A one-dimensional mixture of four Bose gases and one Fermi gas with contact repulsion

Spinless particles fill an infinite line, with ħ = 1, total density 1 and pair potentials λc δ(x − x′). We bound the ground-state energy per particle, E, at λ = 0.05, 0.2, 1 and 2.

Species | Density | Mass | c with A | c with B | c with C | c with D | c with E
A (boson) | 0.2 | 1 | 6 | 1 | 4 | 0 | 1
B (boson) | 0.3 | 4 | 1 | 4 | 1 | 2 | 0
C (boson) | 0.2 | 1 | 4 | 1 | 5 | 2 | 1
D (boson) | 0.2 | 1 | 0 | 2 | 2 | 2 | 1
E (fermion) | 0.1 | 4 | 1 | 0 | 1 | 1 | –

Bounds on E and e(γ) are rounded outwards (lower ones down, upper ones up). Gaps come from the printed numbers.

A Lieb–Liniger gas of density n, inverse mass μ and coupling g has the energy density μn³e(γ)/2, with γ = g/(μn). Here e rises from γ at weak coupling to π²/3, and is enclosed from its integral equation, at the unrounded γ. The lowest state of any symmetry is bosonic, so this is a lower bound for any set of species that share μ and g. Split H into such pieces, where the μ's of those that hold a species add to at most its 1/mass, and the g's of those that hold a pair to at most its λc. The pieces' energies add to a lower bound. Like fermions never meet, so their coupling counts as ∞.

λ | Piece | n | μ | g | γ | e(γ) ≥ | Energy
0.05 | ACE | 0.5 | 0.19 | 0.05 | 0.526 | 0.3820 | 0.00454
0.05 | BCD | 0.7 | 0.099 | 0.05 | 0.722 | 0.4946 | 0.00840
0.05 | AB | 0.5 | 0.061 | 0.05 | 1.64 | 0.9177 | 0.00350
0.05 | AC | 0.4 | 0.66 | 0.15 | 0.568 | 0.4070 | 0.00860
0.05 | BD | 0.5 | 0.065 | 0.05 | 1.54 | 0.8778 | 0.00357
0.05 | A | 0.2 | 0.089 | 0.05 | 2.81 | 1.300 | 0.00046
0.05 | B | 0.3 | 0.025 | 0.05 | 6.67 | 2.003 | 0.00068
0.05 | E | 0.1 | 0.06 | ∞ | ∞ | 3.289 | 0.00010
So E ≥ 0.0298. Unused coupling: CD 0.05, DE 0.05.
0.2 | ACE | 0.5 | 0.21 | 0.182 | 1.73 | 0.95378 | 0.01252
0.2 | BCD | 0.7 | 0.12 | 0.2 | 2.38 | 1.1753 | 0.02419
0.2 | CDE | 0.5 | 0.031 | 0.018 | 1.16 | 0.71566 | 0.00139
0.2 | AB | 0.5 | 0.064 | 0.2 | 6.25 | 1.9516 | 0.00781
0.2 | AC | 0.4 | 0.639 | 0.6 | 2.35 | 1.1649 | 0.02382
0.2 | AE | 0.3 | 0.009 | 0.018 | 6.67 | 2.0035 | 0.00024
0.2 | BD | 0.5 | 0.0635 | 0.18 | 5.67 | 1.8722 | 0.00743
0.2 | A | 0.2 | 0.078 | 0.2 | 12.8 | 2.4770 | 0.00077
0.2 | B | 0.3 | 0.0025 | 0.22 | 293 | 3.2454 | 0.00011
0.2 | D | 0.2 | 0.7855 | 0.002 | 0.0127 | 0.012131 | 0.00004
So E ≥ 0.0783. Unused coupling: AC 0.018, BD 0.02, CD 0.182, DE 0.182.
1 | ACE | 0.5 | 0.25 | 1 | 8.00 | 2.146 | 0.0335
1 | BCD | 0.7 | 0.205 | 1 | 6.97 | 2.038 | 0.0717
1 | AB | 0.5 | 0.0448 | 1 | 44.6 | 3.014 | 0.0084
1 | AC | 0.4 | 0.545 | 3 | 13.8 | 2.520 | 0.0439
1 | A | 0.2 | 0.1602 | 1 | 31.2 | 2.907 | 0.0019
1 | B | 0.3 | 0.0002 | 2 | 33300 | 3.288 | 9×10⁻⁶
1 | D | 0.2 | 0.795 | 1 | 6.29 | 1.956 | 0.0062
So E ≥ 0.165. Unused coupling: BD 1, CD 1, DE 1.
2 | ABC | 0.7 | 0.1 | 0.84 | 12.0 | 2.434 | 0.0417
2 | ACE | 0.5 | 0.14 | 1.2 | 17.1 | 2.646 | 0.0232
2 | BCD | 0.7 | 0.148 | 1.16 | 11.2 | 2.388 | 0.0606
2 | CDE | 0.5 | 0.11 | 0.8 | 14.5 | 2.553 | 0.0176
2 | AC | 0.4 | 0.5 | 5.96 | 29.8 | 2.890 | 0.0462
2 | A | 0.2 | 0.26 | 4 | 76.9 | 3.125 | 0.0033
2 | B | 0.3 | 0.002 | 6 | 10000 | 3.288 | 0.0001
2 | C | 0.2 | 0.002 | 0.04 | 100 | 3.162 | 0.00003
2 | D | 0.2 | 0.742 | 2.04 | 13.7 | 2.520 | 0.0075
So E ≥ 0.200. Unused coupling: AB 1.16, AE 0.8, BD 2.84, CD 2.04, DE 1.2.

From above, a group of species shares one Lieb–Liniger wavefunction, with μ averaged over its particles and g over its pairs. Groups that overlap are independent, and add the mean field λc n n′ for each two of their species. Separate domains divide the line; n is then the density inside one, and its energy is weighted by its share.

λ | Group | Domain (share) | n | μ | g | γ | e(γ) ≤ | Energy
0.05 | A | 1 (0.39) | 20/39 | 1 | 0.3 | 0.585 | 0.41705 | 0.010968
0.05 | D | 1 (0.39) | 20/39 | 1 | 0.1 | 0.195 | 0.16092 | 0.004232
0.05 | B | 2 (0.61) | 30/61 | 0.25 | 0.2 | 1.63 | 0.91287 | 0.008280
0.05 | C | 2 (0.61) | 20/61 | 1 | 0.25 | 0.763 | 0.51706 | 0.005558
0.05 | E | 2 (0.61) | 10/61 | 0.25 | ∞ | ∞ | 3.2899 | 0.001105
Mean field adds 0.006557, so E ≤ 0.0367.
0.2 | A | 1 (0.41) | 20/41 | 1 | 1.2 | 2.46 | 1.200 | 0.02855
0.2 | D | 1 (0.41) | 20/41 | 1 | 0.4 | 0.820 | 0.5478 | 0.01304
0.2 | B | 2 (0.59) | 30/59 | 0.25 | 0.8 | 6.29 | 1.958 | 0.01898
0.2 | C | 2 (0.59) | 20/59 | 1 | 1 | 2.95 | 1.339 | 0.01539
0.2 | E | 2 (0.59) | 10/59 | 0.25 | ∞ | ∞ | 3.290 | 0.00118
Mean field adds 0.02712, so E ≤ 0.1043.
1 | A | 1 (0.4) | 0.5 | 1 | 6 | 12.0 | 2.435 | 0.0609
1 | D | 1 (0.4) | 0.5 | 1 | 2 | 4.00 | 1.585 | 0.0396
1 | B | 2 (0.6) | 0.5 | 0.25 | 4 | 32.0 | 2.916 | 0.0273
1 | C | 2 (0.6) | 1/3 | 1 | 5 | 15.0 | 2.572 | 0.0286
1 | E | 2 (0.6) | 1/6 | 0.25 | ∞ | ∞ | 3.290 | 0.0011
Mean field adds 0.1333, so E ≤ 0.291.
2 | A | 1 (0.38) | 10/19 | 1 | 12 | 22.8 | 2.785 | 0.0771
2 | D | 1 (0.38) | 10/19 | 1 | 4 | 7.60 | 2.107 | 0.0584
2 | B | 2 (0.31) | 30/31 | 0.25 | 8 | 33.1 | 2.927 | 0.1028
2 | E | 2 (0.31) | 10/31 | 0.25 | ∞ | ∞ | 3.290 | 0.0043
2 | C | 3 (0.31) | 20/31 | 1 | 10 | 15.5 | 2.591 | 0.1078
So E ≤ 0.351.

Method | λ = 0.05 | λ = 0.2 | λ = 1 | λ = 2
E ≥, pieces of one species (0.04 s per λ) | 0.0126 | 0.0273 | 0.042 | 0.046
E ≥, pieces of up to two species (0.1 s) | 0.0269 | 0.0661 | 0.127 | 0.146
E ≥, pieces of up to three species (0.2 s) | 0.0298 | 0.0783 | 0.165 | 0.200
E ≥, pieces of up to four species (0.2 s) | 0.0298 | 0.0783 | 0.165 | 0.200
E ≥, pieces of up to five species (0.2 s) | 0.0298 | 0.0783 | 0.165 | 0.200
E ≤, all independent | 0.0397 | 0.1354 | 0.583 | 1.127
E ≤, one group | 1.1515 | 1.1515 | 1.152 | 1.152
E ≤, all apart | 0.0904 | 0.2457 | 0.583 | 0.734
E ≤, best grouping | 0.0367 | 0.1043 | 0.291 | 0.351
best gap/upper bound | 19% | 25% | 43% | 43%